Frustrating spins 1 on a triply bridged pair of tetrahedra

All 8 sites have spin s = 1. H = Σ J Sᵢ·Sⱼ over 15 bonds:
J = 2 on 2–7, 3–6, 4–5
J = 1 on 1–2, 1–3, 1–4, 5–8, 6–8, 7–8
J = x on 2–3, 2–4, 3–4, 5–6, 5–7, 6–7
As x rises from 0, bound the first point x* at which the ground state's total spin changes.

Bounds are rounded outwards (lower ones down, upper ones up), and the intercepts and slopes of the states' lines are rounded up.

Write H = A + xB. For x ≤ 0, Lieb–Mattis applies to the sublattices {1,5,6,7} and {2,3,4,8}, of spins 4×1 = 4 and 4×1 = 4, so S = 0. Let E be the lowest energy with S = 0, and F that of the other 8 sectors. Certified diagonalization (<0.1 s) gives, at x = 0:
S | multiplets | energy ≥ | slope ⟨B⟩ ≤
0 | 91 | −17.052 | 4.043
1 | 232 | −16.219 | 4.001
2 | 280 | −14.512 | 4.044
3 | 238 | −11.874 | 4.632
The 5 sectors left out have energy ≥ −8.519.

Split B into solvable pieces, with S(…) summing spins:
  0.5 S(2,3,4)² ≥ 0; likewise S(5,6,7)²
Subtract the squares' s(s+1) terms, 3×2 = 6. So B ≥ −6. By Weyl, F ≥ −16.219 − 6x while E's state at x = 0 gives E ≤ −17.051 + 4.043x, so x* ≥ 0.832/10.043 ≥ 0.0828.

E and F are concave, so they lie above their chords and below their states' lines ⟨A⟩ + x⟨B⟩. The spin holds while one of E's lines is under F's chords, and has changed once one of F's lines is under E's chords.
x = 2: E ≥ −19.2 with line −11.686 − 3.756x, and F ≥ −18.939 (S = 1) with line −11.199 − 3.869x.
  −17.051 + 4.043x minus F's chord is −0.832 at 0 and 9.974 at 2, so x* ≥ 2×0.832/10.806 ≥ 0.15.
x = 1: E ≥ −16.086 with line −14.026 − 2.059x, and F ≥ −15.633 (S = 1) with line −13.22 − 2.412x.
  −17.051 + 4.043x minus F's chord is −0.832 at 0 and 2.625 at 1, so x* ≥ 1×0.832/3.457 ≥ 0.24.
x = 0.5: E ≥ −15.707 with line −16.177 + 0.944x, and F ≥ −15.007 (S = 1) with line −15.209 + 0.407x.
  [0, 0.5] is safe: at worst, where two of E's lines meet at 0.874/3.099, −15.910 < −15.536.
  [0.5, 1] is safe: at worst, where two of E's lines meet at 2.151/3.003, −15.500 < −15.278.
  −14.026 − 2.059x minus F's chord is −0.452 at 1 and 0.795 at 2, so x* ≥ 1 + 1×0.452/1.247 ≥ 1.36.
x = 1.5: E ≥ −17.447 with line −12.633 − 3.208x, and F ≥ −17.116 (S = 1) with line −12.046 − 3.379x.
  [1, 1.5] is safe: at worst, where two of E's lines meet at 1.393/1.149, −16.522 < −16.263.
  [1.5, 2] is safe: at worst, where two of E's lines meet at 0.947/0.548, −18.176 < −17.948.

So S = 0 for every x up to 2, and x* is larger, if it exists. Classical spins start to cant near 0.333. Further diagonalization finds a ground state with S = 0 at x = 3, 5 and 10.